An image state above a polarizable sheet in a pressing field

A sheet with screening length r₀ = 25 gives v = 0.25/z − 0.25∫₀^∞ e^(−t) dt/(z + 12.5t). In atomic units H = −½ d²/dz² + V on the continuum z > 0, with a hard wall at 0 and V = −v + 0.0001z. Enclose E, the lowest level.

Bounds are rounded outwards (lower ones down, upper ones up), and coefficients so as to raise the parabola. Gaps and percentages come from the printed numbers.

Near 0, v ≈ 0.25/z − 0.02 ln(7.018/z), and far out v ≈ 3.125/z² − 78.125/z³. Since V ≥ −0.25/z, the Coulomb level with no nodes, n = 1, gives E ≥ −0.25²/(2·1²) = −1/32. V is concave in z², so it lies below the parabola −0.01122 + 0.00002964z² that touches at z = 14. Its frequency is ω = √0.00005928, so E ≤ −0.01122 + 1.5ω ≤ 0.00033.

The positive function ψ = z (z + 3.1)^(−0.2263) exp(−0.177z) has
  Hψ/ψ = V − 0.0156645 + 0.25/z − 0.1130551/(z + 3.1) − 0.138755845/(z + 3.1)².
Interval arithmetic shows that this exceeds −0.0104 everywhere, so by Barta's theorem E does too.
Some values, each from the unrounded v:
z | z·v | V | parabola | Hψ/ψ
0.2 | 0.235 | −1.18 | −0.0112 | 0.00999
0.8 | 0.212 | −0.265 | −0.0112 | −0.00605
2 | 0.184 | −0.0917 | −0.0111 | −0.00989
4 | 0.155 | −0.0385 | −0.0107 | −0.0103
6 | 0.137 | −0.0222 | −0.0102 | −0.0103
8 | 0.123 | −0.0145 | −0.00932 | −0.0103
10 | 0.112 | −0.0102 | −0.00826 | −0.0103
20 | 0.0790 | −0.00195 | 6.36e-4 | −0.0103
40 | 0.0511 | 0.00272 | 0.0362 | −0.00939

Temple's E ≥ ⟨H⟩ − variance/(ρ − ⟨H⟩) needs a floor ρ under all but one level. Counting nodes in a staircase below V gives ρ = 0.0028. The trial φ = z exp(−0.25z) has Hφ = z (−0.03125)exp(−0.25z) + (V + 0.25/z)φ, so ⟨H⟩ ≈ 0.03125 − 0.04091 + 0.00060 = −0.00906, the first term being kinetic, with variance 5.48e-5. Subtracting 5.48e-5/0.0119 gives E ≥ −0.0137.

Lehmann's and Ritz's bounds from z (1 + (α − 0.25)z)exp(−αz), with a geometric sequence of α chosen afresh in each row. The moments (uncertified) are Ritz's, and the variance is that of the mixture with the highest Temple bound. Gaps are relative to the last ⟨v⟩.
functions | first α | ratio | ⟨z⟩ | ⟨v⟩ | variance | lower | upper | gap/⟨v⟩ | seconds, given the α
1 | 0.25 | – | 6.00 | 0.0409 | 5.5e-5 | −0.0137 | −0.0090 | 0.15 | 0.008
2 | 0.24 | 1.3 | 7.47 | 0.0314 | 2.3e-6 | −0.01033 | −0.01014 | 0.0061 | 0.01
3 | 0.2 | 1.5 | 7.72 | 0.0311 | 1.9e-6 | −0.010222 | −0.010152 | 0.0023 | 0.01
5 | 0.2 | 1.3 | 7.67 | 0.0311 | 2.0e-7 | −0.010187 | −0.010173 | 4.5e-4 | 0.02
8 | 0.2 | 1.3 | 7.67 | 0.0311 | 2.0e-8 | −0.01017461 | −0.01017373 | 2.8e-5 | 0.02
12 | 0.2 | 1.3 | 7.67 | 0.0311 | 1.5e-9 | −0.010173783 | −0.010173745 | 1.2e-6 | 0.03
17 | 0.2 | 1.3 | 7.67 | 0.0311 | 5.8e-10 | −0.0101737503 | −0.0101737462 | 1.3e-7 | 0.07

So −0.0101737503 ≤ E ≤ −0.0101737462. Half of the variance comes from z < 2.0 with one function, and from z < 30 with 17. Relative to ⟨v⟩, the earlier lower bounds fall short of the best upper one by 68% (Coulomb) and 0.73% (Barta).

Varying r₀:
r₀ | parabola | lower | upper
8.75 | 0.002836 | −0.002097 | −0.002096
17.5 | 0.00143 | −0.007197 | −0.007196
25 | 0.00033 | −0.010174 | −0.010173
35 | −0.00091 | −0.012985 | −0.012983
70 | −0.00379 | −0.018276 | −0.018275